Ground-state bootstrap of a triangle of quartic oscillators

On the whole of ℝ³, with ħ = 1, H = ½(p_x² + p_y² + p_z²) + V and
  V = (x⁴ + y⁴ + z⁴) + 2[(x − y)² + (x − z)²] + 0.5y²z² − 0.5x.
Bound the ground energy E₀ on both sides.

Bounds, including derived ones, are rounded outwards (lower ones down, upper ones up). Widths, growth factors and percentages come from the printed numbers, and keep two significant digits.

Expanded, V = x⁴ + y⁴ + 0.5y²z² + z⁴ + 4x² − 4xy − 4xz + 2y² + 2z² − 0.5x. The ground state is invariant under (y, z) → (z, y). The partial derivatives of V are
  V_x = 4x³ + 8x − 4y − 4z − 0.5
  V_y = 4y³ + yz² − 4x + 4y
  V_z = y²z + 4z³ − 4x + 4z
Stationarity, ⟨[H, O]⟩ = 0, gives
  O = xp_x: ⟨p_x²⟩ = 4⟨x⁴⟩ + 8⟨x²⟩ − 4⟨xy⟩ − 4⟨xz⟩ − 0.5⟨x⟩
  O = yp_y: ⟨p_y²⟩ = 4⟨y⁴⟩ + ⟨y²z²⟩ − 4⟨xy⟩ + 4⟨y²⟩
  O = p_x: 4⟨x³⟩ + 8⟨x⟩ − 4⟨y⟩ − 4⟨z⟩ − 0.5 = 0
  O = p_y: 4⟨y³⟩ + ⟨yz²⟩ − 4⟨x⟩ + 4⟨y⟩ = 0
  O = xp_y − yp_x: −4⟨x³y⟩ + 4⟨xy³⟩ + ⟨xyz²⟩ − 4⟨x²⟩ − 4⟨xy⟩ + 4⟨y²⟩ + 4⟨yz⟩ + 0.5⟨y⟩ = 0
So E₀ = ⟨ε⟩, with ε = 3x⁴ + 3y⁴ + 1.5y²z² + 3z⁴ + 8x² − 8xy − 8xz + 4y² + 4z² − 0.75x.

Every state has ⟨O†O⟩ ≥ 0, and the ground state also has ⟨O†[H, O]⟩ ≥ 0, as O cannot lower its energy. For O = ∂_x + W, with a polynomial W, these are ⟨P⟩ ≥ 0 and ⟨N⟩ ≥ 0, where
  P = xV_x + W² − W_x, N = ½V_xx − 2WV_x + 0.5|∇W|², and likewise in the other variables.

From below:
  O = ∂_x − 0.2 + 2.7x − 0.8y − 0.8z + 0.1x²: P₁ = 4.01x⁴ + 0.54x³ − 0.16x²y − 0.16x²z + 15.25x² − 8.32xy − 8.32xz + 0.64y² + 1.28yz + 0.64z² − 1.78x + 0.32y + 0.32z − 2.66
  O = ∂_y − 0.1 − 0.9x + 2.2y − 0.2z + 0.1x² + 0.1y²: P₂ = 0.01x⁴ + 0.02x²y² + 4.01y⁴ + y²z² − 0.18x³ + 0.44x²y − 0.04x²z − 0.18xy² + 0.44y³ − 0.04y²z + 0.79x² − 7.96xy + 0.36xz + 8.82y² − 0.88yz + 0.04z² + 0.18x − 0.64y + 0.04z − 2.19
  O = ∂_z − 0.1 − 0.9x − 0.2y + 2.2z + 0.1x² + 0.1z²: P₃ = 0.01x⁴ + 0.02x²z² + y²z² + 4.01z⁴ − 0.18x³ − 0.04x²y + 0.44x²z − 0.18xz² − 0.04yz² + 0.44z³ + 0.79x² + 0.36xy − 7.96xz + 0.04y² − 0.88yz + 8.82z² + 0.18x + 0.04y − 0.64z − 2.19
  ε − 0.5P₁ − 0.5P₂ − 0.5P₃ = 0.985x⁴ − 0.01x²y² − 0.01x²z² + 0.995y⁴ + 0.5y²z² + 0.995z⁴ − 0.09x³ − 0.12x²y − 0.12x²z + 0.09xy² + 0.09xz² − 0.22y³ + 0.02y²z + 0.02yz² − 0.22z³ − 0.415x² − 0.04xy − 0.04xz − 0.75y² + 0.24yz − 0.75z² − 0.04x + 0.14y + 0.14z + 3.52
This equals 3.15 + vᵀGv, where the positive pivots of G's Gaussian elimination show that it is a sum of squares:
  v = (z², yz, y², x², z, y, x, 1), G = [0.995, 0, 0.189, −0.005, −0.11, −0.031, 0.045, −0.421; 0, 0.122, 0, 0, 0.041, 0.0407, 0, 0.0382; 0.189, 0, 0.995, −0.005, −0.0307, −0.11, 0.045, −0.421; −0.005, 0, −0.005, 0.985, −0.06, −0.06, −0.045, −0.215; −0.11, 0.041, −0.0307, −0.06, 0.092, 0.0818, −0.02, 0.07; −0.031, 0.0407, −0.11, −0.06, 0.0818, 0.092, −0.02, 0.07; 0.045, 0, 0.045, −0.045, −0.02, −0.02, 0.015, −0.02; −0.421, 0.0382, −0.421, −0.215, 0.07, 0.07, −0.02, 0.37], pivots ≈ 1.0, 0.12, 0.96, 0.98, 0.062, 0.0048, 0.0046, 0.0095
Hence E₀ ≥ 3.15.

From above:
  O = ∂_x + 3.6x: N₄ = −28.8x⁴ − 51.6x² + 28.8xy + 28.8xz + 3.6x + 10.48
  O = ∂_y + 3.1y + 0.1z: N₅ = −24.8y⁴ − 0.8y³z − 6.2y²z² − 0.2yz³ + 24.8xy + 0.8xz − 18.8y² − 0.8yz + 0.5z² + 6.81
  O = ∂_z + 0.1y + 3.1z: N₆ = −0.2y³z − 6.2y²z² − 0.8yz³ − 24.8z⁴ + 0.8xy + 24.8xz + 0.5y² − 0.8yz − 18.8z² + 6.81
  −ε − 0.14N₄ − 0.17N₅ − 0.17N₆ − 0.06V_x − 0.04V_y − 0.04V_z = 1.032x⁴ + 1.216y⁴ + 0.17y³z + 0.608y²z² + 0.17yz³ + 1.216z⁴ − 0.24x³ − 0.16y³ − 0.04y²z − 0.04yz² − 0.16z³ − 0.776x² − 0.384xy − 0.384xz − 0.889y² + 0.272yz − 0.889z² + 0.086x + 0.08y + 0.08z − 3.7526
This is −4.37 plus a sum of squares, whose exact Gram matrix has size 10.
Hence E₀ ≤ 4.37.

Give weight 1 to x, y and z and weight 2 to each momentum. Both conditions, for all O up to a total weight, and stationarity, for products of two such O, form a semidefinite program in the moments. Its least and greatest ⟨H⟩ bound E₀, and its duals are checked exactly. The width between the bounds is relative to the zero-point energy, E₀ − min V ≈ 3.70.

constraints | free moments | lower | upper | width | seconds
⟨V⟩ with position moments only | 21 | −0.1307 | none | — | 0.03
weight 2, without ⟨O†[H, O]⟩ ≥ 0 | 18 | 3.25 | none | — | 0.03
weight 2 (13 operators) | 28 | 3.25 | 4.10 | 0.23 | 0.06
weight 3 (32 operators) | 78 | 3.5680 | 3.590 | 0.0059 | 0.4
weight 4 (71 operators) | 149 | 3.5695048 | 3.56963 | 3.4×10⁻⁵ | 5
weight 5 (140 operators) | 297 | 3.56951105 | 3.56951117 | 3.2×10⁻⁸ | 74

Trial states give E₀ ≤ 3.78 (Hartree product) and E₀ ≤ 3.56951107 (24 oscillator states a variable). The bootstrap's upper bound passes the first at weight 3.

With constraints left out at weight 3, each bound's distance from the opposite end of the best interval, [3.56951105, 3.56951107], grows by the factor in brackets:

restriction | lower | upper
momenta appear in no product | 3.5641 (×3.6) | 3.87 (×15)
no O above weight 2 mixes three variables | 3.5680 (×1.0) | 3.590 (×1.0)
⟨O†[H, O]⟩ ≥ 0 only to weight 2, stationarity kept | 3.25 (×210) | 4.10 (×26)
⟨O†O⟩ only to weight 2 | 3.25 (×210) | 4.09 (×25)
no O of weight 3 acts on x | 3.488 (×54) | 3.70 (×6.4)

The same constraints bound other means. The further columns are uncertified.

mean of | certified at weight 3 | a loose optimum at weight 2, without ⟨O†[H, O]⟩ ≥ 0 | Hartree product state
x | [0.0886, 0.0973] | 0.074 | 0.10
y | [0.0514, 0.0604] | 0.038 | 0.063
x² | [0.2002, 0.2048] | 0.25 | 0.17
y² | [0.2201, 0.2255] | 0.28 | 0.20
xy | [0.0631, 0.0676] | 0.11 | 0.0065
yz | [0.0274, 0.0325] | 0.062 | 0.0040
x⁴ | [0.1155, 0.1211] | 0.067 | 0.083
p_x² | [1.5205, 1.5295] | 1.38 | 1.58

The covariance of x and y is in [0.0572, 0.0631], so they are correlated. A Gaussian with variances 0.16, 0.19 and 0.19, centred at (0.1, 0.06, 0.06), gives E₀ ≤ 3.784, above the best upper bound by 5.8% of the zero-point energy. The harmonic approximation min V + ½Σω, with min V ≈ −0.131 and ω ≈ 1.23, 2.26, 3.68, gives 3.454, which is provably too low.